Two unequal rooms joined by two doors

The hard box 0 < x < 15, 0 < y < 11 has a thin hard wall at x = 11, open for 1 < y < 2 and 3 < y < 8. Bound the lowest levels of the continuum −∇².

Bounds, including those on the lowest level's shift, are rounded outwards (lower ones down, upper ones up). Gaps, percentages and the shift come from the printed numbers.

Without the wall, the first levels are 346π²/27225 = 0.1254 and 709π²/27225 = 0.2570. With the doors shut, the first is 2π²/121 = 0.163134. At energy E, the mode sin qy with q = mπ/11 has κ = √(q² − E), and with unit value at the wall and zero at both ends, its slope drops there by D = κ(coth 11κ + coth 4κ).

Weinstein's method lowers the levels by relaxing ψ = 0 on the wall to the single condition ∫gψ dy = 0. Take g = 2 on (0.75, 1), 4 on (2, 2.25), 3 on (2.25, 2.75), 10 on (2.75, 3), 12 on (8, 8.25) and 2 on (8.25, 11), so that G = ∫g sin qy dy = [2 cos(3q/4) − 2 cos(q) + 4 cos(2q) − cos(9q/4) + 7 cos(11q/4) − 10 cos(3q) + 12 cos(8q) − 10 cos(33q/4) − 2 cos(11q)]/q. At E = 0.147:

m | κ | D | G | G²/D ≤
1 | 0.2558i | −0.5962 | 7.751 | −100.7
2 | 0.4234 | 0.8765 | −1.344 | 2.1
3 | 0.7662 | 1.536 | 9.989 | 65.0
4 | 1.0761 | 2.153 | −1.942 | 1.8
5 | 1.3756 | 2.751 | −2.135 | 1.7
6 | 1.670 | 3.340 | −1.986 | 1.2
7 | 1.962 | 3.924 | −4.262 | 4.7
8 | 2.2524 | 4.505 | −1.434 | 0.5
9 | 2.5416 | 5.083 | 4.924 | 4.8
10 | 2.830 | 5.660 | −0.034 | 0.1

The later terms add at most 16.0, for a total of at most −2.8. A negative total means that the constraint removes the one level below E, so λ₁ ≥ 0.147. From above, let ψ solve −∇²ψ = Eψ in each room. Across the doors it is piecewise linear, with 0 at the ends and 1 at 1.5, 3 at 3.5, 6 at 5.5 and 3 at 7.5. Its transform is F = [−2 sin(q) + 4 sin(3q/2) − 2 sin(2q) − 6 sin(3q) + 9/2 sin(7q/2) + 3 sin(11q/2) + 9/2 sin(15q/2) − 6 sin(8q)]/q². At E = 0.15:

m | κ | D | F | F²D ≤
1 | 0.261597i | −0.81636 | 18.6252 | −283.1
2 | 0.41984 | 0.8700 | 0.375 | 0.2
3 | 0.7643 | 1.532 | −10.707 | 175.7
4 | 1.075 | 2.150 | 0.482 | 0.5
5 | 1.3745 | 2.749 | 2.992 | 24.7
6 | 1.6693 | 3.339 | 0.254 | 0.3
7 | 1.9613 | 3.923 | 1.635 | 10.5
8 | 2.2517 | 4.503 | −0.126 | 0.1
9 | 2.541 | 5.082 | −1.063 | 5.8
10 | 2.8296 | 5.659 | −0.383 | 0.9

The later terms add at most 45.2, for a total of at most −19.2. This has the sign of ∫|∇ψ|² − Eψ², so λ₁ ≤ 0.15. With several functions of each kind the sums become matrices, whose negative eigenvalues count the levels. The first row below starts afresh, with a constant g on each piece of wall and a single hat function in each door, and later rows subdivide these, most finely near the wall's tips.

functions g, ψ | λ₁ | λ₂ | λ₃ | λ₄ | λ₁'s gap/shift | time
3, 2 | 0.1451 to 0.1523 | 0.307 to 0.343 | 0.4027 to 0.4077 | 0.494 to 0.518 | 49% | 0.1 s
11, 8 | 0.1479 to 0.1490 | 0.3205 to 0.3256 | 0.4040 to 0.4049 | 0.5014 to 0.5048 | 7.4% | 0.2 s
22, 18 | 0.14821 to 0.14844 | 0.3218 to 0.3230 | 0.4042 to 0.4044 | 0.5022 to 0.5030 | 1.6% | 0.3 s
47, 40 | 0.148302 to 0.148326 | 0.3222 to 0.3225 | 0.4042 to 0.4043 | 0.5024 to 0.5026 | 0.16% | 0.8 s

The shift of λ₁ from the shut room is 0.01480 to 0.01484, and the table divides by the first. That is 39% of what removing the wall would give, with 55% of it open.